Ground-state bootstrap of coupled anharmonic modes

On the whole of ℝ², with ħ = 1, H = ½(p_x² + p_y²) + V and
  V = 0.5x⁴ + y² + 0.25y⁴ − 0.5x²y² + 0.5x³.
Bound the ground energy E₀ on both sides.

Bounds, including derived ones, are rounded outwards (lower ones down, upper ones up). Widths, growth factors and percentages come from the printed numbers, and keep two significant digits.

The ground state is invariant under y → −y. The partial derivatives of V are
  V_x = 2x³ − xy² + 1.5x²
  V_y = −x²y + y³ + 2y
Stationarity, ⟨[H, O]⟩ = 0, gives
  O = xp_x: ⟨p_x²⟩ = 2⟨x⁴⟩ − ⟨x²y²⟩ + 1.5⟨x³⟩
  O = yp_y: ⟨p_y²⟩ = −⟨x²y²⟩ + ⟨y⁴⟩ + 2⟨y²⟩
  O = p_x: 2⟨x³⟩ − ⟨xy²⟩ + 1.5⟨x²⟩ = 0
So E₀ = ⟨ε⟩, with ε = 1.5x⁴ − 1.5x²y² + 0.75y⁴ + 1.25x³ + 2y².

Every state has ⟨O†O⟩ ≥ 0, and the ground state also has ⟨O†[H, O]⟩ ≥ 0, as O cannot lower its energy. For O = ∂_x + W, with a polynomial W, these are ⟨P⟩ ≥ 0 and ⟨N⟩ ≥ 0, where
  P = xV_x + W² − W_x, N = ½V_xx − 2WV_x + 0.5|∇W|², and likewise in the other variables.

From below:
  O = ∂_x + 0.2 + 0.7x − 0.1x² + 0.4y²: P₁ = 2.01x⁴ − 1.08x²y² + 0.16y⁴ + 1.36x³ + 0.56xy² + 0.45x² + 0.16y² + 0.48x − 0.66
  O = ∂_y + 1.3y: P₂ = −x²y² + y⁴ + 3.69y² − 1.3
  ε − 0.5P₁ − 0.5P₂ = 0.495x⁴ − 0.46x²y² + 0.17y⁴ + 0.57x³ − 0.28xy² − 0.225x² + 0.075y² − 0.24x + 0.98
This equals 0.83 + vᵀGv, where the positive pivots of G's Gaussian elimination show that it is a sum of squares:
  v = (y², x², x, 1), G = [0.17, −0.23, −0.14, 0.0375; −0.23, 0.495, 0.285, −0.2; −0.14, 0.285, 0.175, −0.12; 0.0375, −0.2, −0.12, 0.15], pivots ≈ 0.17, 0.18, 0.010, 0.0073
Hence E₀ ≥ 0.83.

From above:
  O = ∂_x + 2.4x: N₃ = −9.6x⁴ + 4.8x²y² − 7.2x³ + 3x² − 0.5y² + 1.5x + 2.88
  O = ∂_y + 1.7y: N₄ = 3.4x²y² − 3.4y⁴ − 0.5x² − 5.3y² + 2.445
  −ε − 0.2N₃ − 0.4N₄ + 0.1V_x = 0.42x⁴ − 0.82x²y² + 0.61y⁴ + 0.39x³ − 0.1xy² − 0.25x² + 0.22y² − 0.3x − 1.554
This equals −1.8 + vᵀGv:
  v = (y², x², x, 1), G = [0.61, −0.41, −0.05, 0.11; −0.41, 0.42, 0.195, −0.23; −0.05, 0.195, 0.21, −0.15; 0.11, −0.23, −0.15, 0.246], pivots ≈ 0.61, 0.14, 0.026, 0.014
Hence E₀ ≤ 1.8.

Give weight 1 to x and y and weight 2 to each momentum. Both conditions, for all O up to a total weight, and stationarity, for products of two such O, form a semidefinite program in the moments. Its least and greatest ⟨H⟩ bound E₀, and its duals are checked exactly. The width between the bounds is relative to the zero-point energy, E₀ − min V ≈ 1.21.

constraints | free moments | lower | upper | width | seconds
⟨V⟩ with position moments only | 8 | −0.0528 | none | — | 0.02
weight 2, without ⟨O†[H, O]⟩ ≥ 0 | 7 | 0.88 | none | — | 0.02
weight 2 (8 operators) | 10 | 0.88 | 1.70 | 0.68 | 0.05
weight 3 (16 operators) | 20 | 1.1481 | 1.194 | 0.038 | 0.07
weight 4 (30 operators) | 30 | 1.152446 | 1.1536 | 9.5×10⁻⁴ | 0.2
weight 5 (50 operators) | 48 | 1.15247472 | 1.1524774 | 2.2×10⁻⁶ | 0.6
weight 6 (80 operators) | 65 | 1.15247482 | 1.15247485 | 2.5×10⁻⁸ | 3

Trial states give E₀ ≤ 1.1574 (Hartree product) and E₀ ≤ 1.15247483 (44 oscillator states a variable). The bootstrap's upper bound passes the first at weight 4.

With constraints left out at weight 4, each bound's distance from the opposite end of the best interval, [1.15247482, 1.15247483], grows by the factor in brackets:

restriction | lower | upper
momenta appear in no product | 1.1442 (×290) | 1.63 (×420)
no O above weight 2 mixes variables | 1.1494 (×110) | 1.166 (×12)
⟨O†[H, O]⟩ ≥ 0 only to weight 3, stationarity kept | 1.1484 (×140) | 1.193 (×36)
no O of weight 4 acts on x | 1.1487 (×130) | 1.189 (×32)
no O of weight 4 acts on y | 1.15169 (×27) | 1.166 (×12)

The same constraints bound other means. The further columns are uncertified.

mean of | certified at weight 4 | a loose optimum at weight 2, without ⟨O†[H, O]⟩ ≥ 0 | Hartree product state
x | [−0.3606, −0.3582] | −0.30 | −0.35
x² | [0.5460, 0.5491] | 0.75 | 0.54
y² | [0.32935, 0.32967] | 0.39 | 0.32
x²y² | [0.2019, 0.2032] | 0.29 | 0.18
x⁴ | [0.7727, 0.7751] | 0.80 | 0.75
p_x² | [0.6282, 0.6296] | 0.38 | 0.63

The covariance of x² and y² is in [0.0208, 0.0234], so they are correlated. The variance of y is at least 0.329, so the dipole sum rule makes its polarizability at least 4 × 0.329² ≥ 0.432. A Gaussian with variances 0.39 and 0.32, centred at (−0.34, 0), gives E₀ ≤ 1.1786, above the best upper bound by 2.2% of the zero-point energy.